16 s and d bosons between the U(5), O(6) and SU(3) limits: the lowest L = 2 level

In the interacting boson model of a nucleus, 16 bosons occupy one s and five d states. With n_d the number of d bosons, d̃_m = (−1)^m d_(−m) and T_k = [d† × d̃] coupled to rank k,
H = 55 n_d − Q·Q + n_d², Q = d†s + s†d̃ − 0.4 (√7/2) T₂,
in units of the quadrupole strength. Bound E, the lowest energy with angular momentum L = 2.

After allowing for any numerical error, bounds are rounded outwards (lower ones down, upper ones up), and gaps come from the printed numbers. In the pair matrices, diagonal elements are rounded down, and the others away from zero.

Q = 0.6 Q′ + 0.4 Q″ mixes generators of O(6) and SU(3), so Q·Q = 0.6 Q′·Q′ + 0.4 Q″·Q″ − 0.42 T₂·T₂. In the labels σ of O(6) and τ of O(5), Q′·Q′ = σ(σ + 4) − τ(τ + 3), while Q″·Q″ = C/2 − 3L(L + 1)/8 with the SU(3) Casimir C = λ² + μ² + λμ + 3λ + 3μ, and T₂·T₂ = [4n_d(n_d + 5) − 4τ(τ + 3) + L(L + 1)]/14. So at L = 2, H = f − 0.6 σ(σ + 4) − 0.2 C, with f = 55.6 n_d + 1.12 n_d² + 0.48 τ(τ + 3) + 1.08, and E is at least the sum of the parts' minima. This L allows τ = 1, 2, 4, 5, 7, … with n_d = τ, τ + 2, …, and f is least at n_d = 1, τ = 1. With σ ≤ 16 and C ≤ 32·35 (at λ = 32, μ = 0), E ≥ 59.72 − 192 − 224 ≥ −356.28. The first two parts both conserve τ, and together are tridiagonal in n_d, since σ(σ + 4) = 16·20 − P†P with P = d̃·d̃ − s². At τ = 1 the diagonal is (−6.28, 89.88, 204.6, 337.88, 489.72, 660.12, 849.08, 1056.6) and the off-diagonal −0.6·(√2940, √5616, √7260, √7488, √6300, √4080, √1596), with no eigenvalue below −17.13. Next, τ = 2 has none below 27.78, τ = 4 none below 132.28 and τ = 5 none below 191.54, nor do the remaining τ. So E ≥ −17.13 − 224 ≥ −241.13.

H is also a sum over 120 pairs, once one-body terms are shared among 15 partners. On the pair states (s², d²) of spin 0, (sd, d²) of spin 2 and d² of spin 4, the pair Hamiltonian, rounded so that its lowest eigenvalues can only fall, is [−0.6667, −4.4722; −4.4722, 8.736], [1.3146, 1.4967; 1.4967, 9.416] and 9.136, with lowest eigenvalues ≥ −2.4541, 1.0469 and 9.136. So E ≥ 120·(−2.4541) ≥ −294.50. Fixing ⟨L·L⟩ = 6 gives −173.63. That optimum is no state, since its unrounded moments give ⟨|d†s − s†d̃|²⟩ ≈ −111 and ⟨T₃·T₃⟩ ≈ −8.0.

Squares of one-body operators can't be negative, so they can be subtracted from H first, as can any multiple of L·L − 6, which vanishes in this sector. The best choice, rounded, is O₁†·O₁ + 1.122 (L·L − 6), with O₁ = −0.5 d†s + 1.16 s†d̃ + 0.25 (√7/2) T₂. The pair matrices become [−0.7773, −1.8783; −1.8783, 20.9457], [−0.854, 1.188; 1.188, 15.1593] and −0.938, with lowest eigenvalues ≥ −0.9386, −0.9417 and −0.938. So E ≥ 120·(−0.9417) ≥ −113.01. Unrounded, the bound is −112.67. Reoptimized, it falls to −136.50 without the squares of rank 2, while any other one kind can be left out to these digits.

The lowest L = 2 states of the three symmetry limits, and diagonalization (885 states), give upper bounds. The relaxations' moments are uncertified.
source | bound on E | ⟨n_d⟩ | ⟨n_d²⟩ | ⟨Q·Q⟩
U(5) vibrator | ≤ −50.27 | 1.00 | 1.00 | 106.28
O(6) γ-soft rotor | ≤ 127.39 | 7.18 | 55.82 | 323.14
SU(3) rotor | ≤ 313.72 | 10.35 | 110.98 | 366.78
diagonalization | ≤ −90.17 | 1.98 | 5.63 | 204.84
with squares (30 ms) | ≥ −112.67 | 1.31 | 4.91 | 189.81
pairs and L·L (20 ms) | ≥ −173.63 | 1.27 | 20.38 | 264.06
So −112.67 ≤ E ≤ −90.17, with the lower bound from the unrounded squares, which aren't printed. Relative to the quadrupole energy 204.84, the gaps are 130% for the separate Casimirs, 74% for the tridiagonal bound, 41% for pairs with ⟨L·L⟩ fixed and 11% with squares. Those last two fix only the mean of L·L, and mixing 1/176 of the true L = 32 level into the L = 0 one meets that at the energy (1/176)·1096.32 + (175/176)·(−116.48) ≈ −109.59, which no positivity condition could exclude.

Two lower bounds and the upper bound, for even L up to 8:
L | tridiagonal | with squares | E ≤
0 | −281.90 | −119.06 | −116.48
2 | −241.13 | −112.67 | −90.17
4 | −193.70 | −96.93 | −55.78
6 | −139.87 | −72.13 | −13.83
8 | −79.84 | −38.25 | 35.16
E(2) − E(0) lies between 3.81 and 28.89, and the ratio [E(4) − E(0)]/[E(2) − E(0)] between 0.74 and 15.94.